Ground-state bootstrap of two coupled Kerr oscillators with two-photon driving

Bosonic modes a and b have, with no cut-off on the number of quanta,
  H = a†²a² + a†a + (a†² + a²) + b†²b² + b†b + (b†² + b²) − 2(a†²b + b†a²) + 0.25(a†b† + ab).
Bound its lowest eigenvalue E₀ on both sides.

Bounds, including derived ones, are rounded outwards (lower ones down, upper ones up). Widths and growth factors come from the printed numbers.

Means are taken in a ground state, averaged over complex conjugation, so they are real. The equations of motion are
  [a, H] = 2a†a² − 4a†b + 2a† + a + 0.25b†
  [b, H] = 2b†b² − 2a² + 0.25a† + 2b† + b
Stationarity, ⟨[O, H]⟩ = 0, gives
  O = a: 2⟨a†a²⟩ − 4⟨b†a⟩ + 3⟨a⟩ + 0.25⟨b⟩ = 0
  O = b: 2⟨b†b²⟩ − 2⟨a²⟩ + 0.25⟨a⟩ + 3⟨b⟩ = 0
  O = a²: 4⟨a†a³⟩ − 8⟨a†ab⟩ + 4⟨a²⟩ + 4⟨a†a⟩ + 0.5⟨b†a⟩ − 4⟨b⟩ + 2 = 0
  O = a†b: −2⟨a†b†a²⟩ + 2⟨b†²ab⟩ − 2⟨a†a²⟩ + 4⟨b†ab⟩ + 0.25⟨a²⟩ − 0.25⟨b²⟩ = 0
  O = ab: 2⟨a†a²b⟩ + 2⟨b†ab²⟩ − 2⟨a³⟩ − 4⟨b†²a⟩ + 0.25⟨a†a⟩ + 2⟨ab⟩ + 4⟨b†a⟩ + 0.25⟨b†b⟩ + 0.25 = 0
No operator lowers the ground energy, so ⟨O†[H, O]⟩ ≥ 0:
  O = a: −2⟨a†²a²⟩ + 4⟨b†a²⟩ − 2⟨a²⟩ − ⟨a†a⟩ − 0.25⟨ab⟩ ≥ 0
  O = a†: 2⟨a†²a²⟩ − 4⟨b†a²⟩ + 2⟨a²⟩ + 5⟨a†a⟩ + 0.25⟨ab⟩ + 1 ≥ 0
  O = b: −2⟨b†²b²⟩ + 2⟨b†a²⟩ − 0.25⟨ab⟩ − 2⟨b²⟩ − ⟨b†b⟩ ≥ 0
  O = b†: 2⟨b†²b²⟩ − 2⟨b†a²⟩ + 0.25⟨ab⟩ + 2⟨b²⟩ + 5⟨b†b⟩ + 1 ≥ 0
  O = a†a: 8⟨b†a²⟩ − 4⟨a²⟩ − 0.25⟨ab⟩ ≥ 0
  O = a†b: 2⟨a†²b†a²b⟩ − 2⟨a†b†²ab²⟩ + 2⟨a†b†a³⟩ − 4⟨b†²a²b⟩ − 0.25⟨a†a²b⟩ + 2⟨b†a²b⟩ − 2⟨a†ab²⟩ + 4⟨a†b†ab⟩ + 0.25⟨b†ab²⟩ − 2⟨b†²b²⟩ + 2⟨b†a²⟩ − 0.5⟨ab⟩ − 2⟨b²⟩ ≥ 0

By themselves, squares O†O with O above degree 2 add nothing, since their leading terms can't cancel. They count in the rows that impose both ⟨O†O⟩ ≥ 0 and ⟨O†[H, O]⟩ ≥ 0. The table has the least and greatest ⟨H⟩ that the constraints allow, for all O up to a degree, from exactly checked semidefinite duals. The width between them is relative to 0.393, the best upper bound's gain over the best coherent state, whose energy is about −6.291.

constraints | free moments | lower | upper | width | seconds
squares only | 37 | −7.094 | none | — | 0.05
both, degree 2 | 55 | −7.073 | −1.077 | 15 | 0.2
both, degree 3 | 126 | −6.701 | −3.911 | 7.1 | 2
both, degree 4 | 236 | −6.68436 | −6.304 | 0.97 | 26

A trial state with 30 oscillator states a mode gives E₀ ≤ −6.68423. With constraints left out at degree 3, each bound's distance from the opposite end of the best interval, [−6.68436, −6.68423], grows by the factor in brackets:

restriction | lower | upper
O above degree 2 only annihilates | −6.990 (×18) | −2.847 (×1.4)
O above degree 2 has at most one creation operator | −6.744 (×3.6) | −3.468 (×1.2)
no O above degree 2 mixes modes | −6.827 (×8.5) | −3.100 (×1.3)
⟨O†[H, O]⟩ ≥ 0 only to degree 2, stationarity kept | −6.714 (×1.8) | −3.755 (×1.1)
⟨O†O⟩ only to degree 2 | −7.001 (×19) | −1.847 (×1.7)

With ⟨H⟩ at most the trial state's energy, the constraints bound other means, beside uncertified values.

mean of | certified at degree 3 | an optimum with squares only
a†a | [3.172, 3.252] | 3.05
b†b | [2.526, 2.568] | 2.57
a†²a² | [10.31, 10.59] | 10.72
a† + a | [1.573, 1.657] | 1.40
a†² + a² | [−3.774, −3.691] | −3.85
a†b + b†a | [3.64, 3.86] | 3.30
a†b† + ab | [−5.50, −5.22] | −5.05
a†b†ab | [7.73, 8.02] | 8.13

The best coherent state, rounded to a = 0.8 + 1.6i and b = −0.5 + 1.5i, gives E₀ ≤ −6.250. The ratio ⟨a†²a²⟩/⟨a†a⟩² is in [0.974, 1.053], which doesn't decide between bunching and antibunching.